An electron in a hard sphere with an electric field and a magnetic field

In atomic units and without spin, H = ½(p + A)² + 30z, with A = 5(−y, x, 0), in the continuum ball r < 1, with ψ = 0 at its wall. Enclose E, the lowest level with L_z = 0. Levels are counted within that sector.

Bounds are rounded outwards (lower ones and floors down, upper ones up). Gaps come from the printed numbers.

Split off U = 30z + 12.5(x² + y²), which is at least −30 in the ball. The rest, including 5L_z, separates, and local energies bound its first levels:
level | orbital | at least | with U = −30
1 | 1s | 4.93 | −25.07
2 | 2p | 10.09 | −19.91
3 | 3d | 16.60 | −13.40
4 | 2s | 19.73 | −10.27
5 | 4f | 24.41 | −5.59
6 | 3p | 29.83 | −0.17
7 | 5g | 33.47 | 3.47
8 | 4d | 41.35 | 11.35
9 | 6h | 43.76 | 13.76
10 | 3s | 44.41 | 14.41
11 | 5f | 54.25 | 24.25

Try f = (1 − r)Y(0, 0), where Y(ℓ, m) are normalized spherical harmonics with Condon–Shortley signs.
  zY(0, 0) = r[(√3/3)Y(1, 0)], and ⟨r⟩ = 1/2.
  (x² + y²)Y(0, 0) = r²[(2/3)Y(0, 0) − (2√5/15)Y(2, 0)], and ⟨r²⟩ = 2/7.
With ⟨½p²⟩ = 5, E ≤ 5 + 50/21 ≤ 7.39, and the variance is 96.16. Temple's bound E ≥ ⟨H⟩ − variance/(ρ − ⟨H⟩) needs a floor ρ under level 2 but above ⟨H⟩, and −19.91 is too low.

To raise it, replace U by sU − 30(1 − s), so that every level rises with s. A floor ρ for one level then stays valid at larger s. There, each negative root of (H − ρ)v = μ(H − ρ)²v in a basis gives a floor ρ + 1/μ for one of the levels below (Lehmann). With 105 polynomials, and each s chosen beforehand from their Ritz values:
s | floor used | new floors, from level 1 | seconds, given the matrices
0.25 | 24.25 for level 11 | −17.99, −11.99, −5.29, −2.34, 2.65, 7.75, 11.79, 19.37, 22.14, 22.50 | 0.006
0.3 | 22.14 for level 9 | −16.79, −10.44, −3.68, −0.81, 4.29, 9.33, 13.45, 20.96 | 0.005
0.5 | 20.96 for level 8 | −12.46, −4.49, 2.60, 5.16, 10.83, 15.64, 20.11 | 0.006
0.6 | 20.11 for level 7 | −10.52, −1.70, 5.60, 8.09, 14.07, 18.79 | 0.005
0.7 | 18.79 for level 6 | −8.69, 0.98, 8.46, 11.03, 17.26 | 0.005
0.9 | 17.26 for level 5 | −5.30, 6.01, 13.73, 16.88 | 0.005
1 | 16.88 for level 4 | −3.70, 8.39, 16.18 | 0.004
With ρ = 8.39 as the floor for level 2, the single function f gives E ≥ 7.381 − 96.16/1.009 ≥ −88. Three orthogonal functions, each normalized, do better:
function | row of H | row of H² | coefficient
(1 − r)Y(0, 0) | 7.38, 9.26, −1.29 | 150.63, 184.39, 52.37 | 5
r(1 − r)Y(1, 0) | 9.26, 12.58, 10.00 | 184.39, 422.58, 318.18 | −3
r²(1 − r)Y(2, 0) | −1.29, 10.00, 21.03 | 52.37, 318.18, 836.08 | 1
That mixture has ⟨H⟩ ≈ −31.95/35 ≈ −0.91, ⟨H²⟩ ≈ 1487.97/35 ≈ 42.51 and variance 41.7, so −5.4 ≤ E ≤ −0.9.

Lehmann's lower bound is Temple's for the best mixture. Here it and Ritz's upper bound use polynomials in r, x, y and z that vanish at the wall, and Δ ≈ 12.1 is the distance to level 2.
degree | functions | Lehmann from 8.39 | Ritz | gap/Δ | seconds, given the matrices
1 | 1 | −88 | 8 | 7.9 | 0.003
2 | 3 | −6.7 | 0.1 | 0.56 | 0.003
3 | 6 | −4.3 | −2.5 | 0.15 | 0.003
4 | 10 | −3.77 | −3.38 | 0.032 | 0.004
5 | 15 | −3.706 | −3.639 | 0.0055 | 0.005
7 | 28 | −3.6975 | −3.6961 | 1.2e-4 | 0.005
9 | 45 | −3.697170 | −3.697105 | 5.4e-6 | 0.005
11 | 66 | −3.69711222 | −3.69711161 | 5.0e-8 | 0.006
The first floor, −19.91, is below E itself.

The best function has ⟨z⟩ ≈ −0.525 (f has 0) and ⟨x² + y²⟩ ≈ 0.111 (f has 0.190), and its largest weights are 0.4305 on Y(1, 0), 0.3529 on Y(0, 0), 0.1718 on Y(2, 0), 0.0385 on Y(3, 0) and 0.0057 on Y(4, 0) (uncertified).

Scaling the applied fields:
factor | steps in s | level 2's floor before | after | lower | upper
0.1 | 1 | 7.09 | 10.10 | 4.7965 | 4.7966
0.3 | 2 | 1.09 | 9.70 | 3.7875 | 3.7876
0.7 | 5 | −10.91 | 9.55 | −0.0272 | −0.0271
1 | 7 | −19.91 | 8.39 | −3.6972 | −3.6971
1.3 | 8 | −28.91 | 6.76 | −7.7546 | −7.7545